Bounds from concavity in the spinless t–V model on the two-leg ladder at n = 1/2

Spinless fermions move on an infinite one-dimensional lattice with sites A and B in each cell. Each cell's bonds, with the far end's cell offset in brackets, are of two types:
  α (legs): A–A(1), B–B(1), with t = 1
  β (rungs): A–B, with t = 2
Each site has three bonds.

  H = Σ_bonds [−t T_ij + V q_i q_j],

with T_ij = c†_i c_j + h.c. and q_i = n_i − ½. Here V = 4. There are n = 1/2 fermions per site, or 1 per cell, and e is the ground-state energy per site. Let x = 2 be the hopping on the β bonds. What do energy bounds at other values of x prove about w = ⟨∂H/∂x⟩ per site, in any ground state at x = 2?

Bounds on e and w are rounded outwards (lower ones down, upper ones up). Gaps come from the printed numbers.

Here w = −0.5⟨T_ij on β bonds⟩, averaged over equivalent terms. The ground state at x = 2 is a trial state at any other x, so e(x) ≤ e(2) + (x − 2)w. A lower bound at a larger x therefore limits w from below, and one at a smaller x from above.

Lower bounds come from Anderson's argument. In a symmetry-averaged state equivalent terms have equal means, so one cell of H has the same mean as any cluster operator h with the same total coefficient for each type of term. That mean is at least the lowest level of h over all particle numbers. All sites are equivalent. The coefficients are optimized on the sites A0 B0 A1 B1 A2 B2, and then on A0 B0 A1 B1 A2 B2 A3 B3 A4 B4 A5 B5 A6, in 3 s a point. Sites are named by position, so B1 is site B of cell 1. Upper bounds are from matrix-product states of bond dimension up to 53. The gap between the two is given relative to the energy that the upper bound gains over uncorrelated sites, filled at random. These have energy 0.

At x = 2, with sites numbered from 1 as listed, the coefficients on six sites round to
  h = −2(T_13 + T_24 + T_35 + T_46)/4 − 0.91(T_12 + T_56)/2 − 1.09 T_34 + 8(q_1 q_3 + q_2 q_4 + q_3 q_5 + q_4 q_6)/4 − 2.25(q_1 q_2 + q_5 q_6)/2 + 6.25 q_3 q_4.
With 0, 1, 2, … fermions the lowest levels are about 3.00, −3.31, −3.51, −3.746, −3.51, −3.31, 3.00. The proved minimum gives e ≥ −3.7465/2 ≥ −1.8733.

At x = 4, the coefficients on six sites round to
  h = −2(T_13 + T_24 + T_35 + T_46)/4 − 1.02(T_12 + T_56)/2 − 2.98 T_34 + 8(q_1 q_3 + q_2 q_4 + q_3 q_5 + q_4 q_6)/4 − 2.45(q_1 q_2 + q_5 q_6)/2 + 6.45 q_3 q_4.
The levels are about 3.00, −5.27, −5.319, −5.325, −5.319, −5.27, 3.00. The proved minimum gives e ≥ −5.3251/2 ≥ −2.6626. A separate certificate, not shown, has less rounded coefficients, and its own minimum over all particle numbers gives −2.6621.

The table's other lower bounds, including all those on 13 sites, come from separate certificates that are not shown. Unless stated otherwise, what follows uses the better lower bound in each row.
x | lower bound, 6 sites | lower bound, 13 sites | upper bound | gap
0 | −1.6541 | −1.6244 | – | –
0.5 | −1.6843 | −1.6374 | – | –
1 | −1.7339 | −1.6769 | −1.6760 | 0.054%
1.5 | −1.7930 | −1.7445 | – | –
2 | −1.8733 | −1.8456 | −1.8429 | 0.15%
3 | −2.2312 | −2.1875 | – | –
4 | −2.6621 | −2.6318 | −2.6302 | 0.061%
6 | −3.5995 | −3.5851 | – | –
8 | −4.5714 | −4.5632 | – | –

The chords from x = 2 are:
  to 0: w ≤ (−1.8429 + 1.6244)/2 ≤ −0.109
  to 0.5: w ≤ (−1.8429 + 1.6374)/1.5 ≤ −0.137
  to 1: w ≤ (−1.8429 + 1.6769) ≤ −0.166
  to 1.5: w ≤ (−1.8429 + 1.7445)/0.5 ≤ −0.196
  to 3: w ≥ (−2.1875 + 1.8429) ≥ −0.345
  to 4: w ≥ (−2.6318 + 1.8429)/2 ≥ −0.395
  to 6: w ≥ (−3.5851 + 1.8429)/4 ≥ −0.436
  to 8: w ≥ (−4.5632 + 1.8429)/6 ≥ −0.454
So −0.345 ≤ w ≤ −0.196, from x = 3 and 1.5. The trial state has −0.235 (uncertified). With six sites the range is −0.389 to −0.109.

At x = 1 the best chords go to 1.5 and 0.5: w ≥ (−1.7445 + 1.6760)/0.5 ≥ −0.137 and w ≤ (−1.6760 + 1.6374)/0.5 ≤ −0.077, against −0.106 in the trial state.
At x = 4 the best chords go to 6 and 3: w ≥ (−3.5851 + 2.6302)/2 ≥ −0.478 and w ≤ (−2.6302 + 2.1875) ≤ −0.442, against −0.464 in the trial state.
Thus w falls by at least 0.305 from x = 1 to 4. Concavity also fills in the table: e(2.5) is at least the average of −1.8456 and −2.1875, so at least −2.0166, and at most −1.8429 + 0.5 × (−0.196) ≤ −1.9409.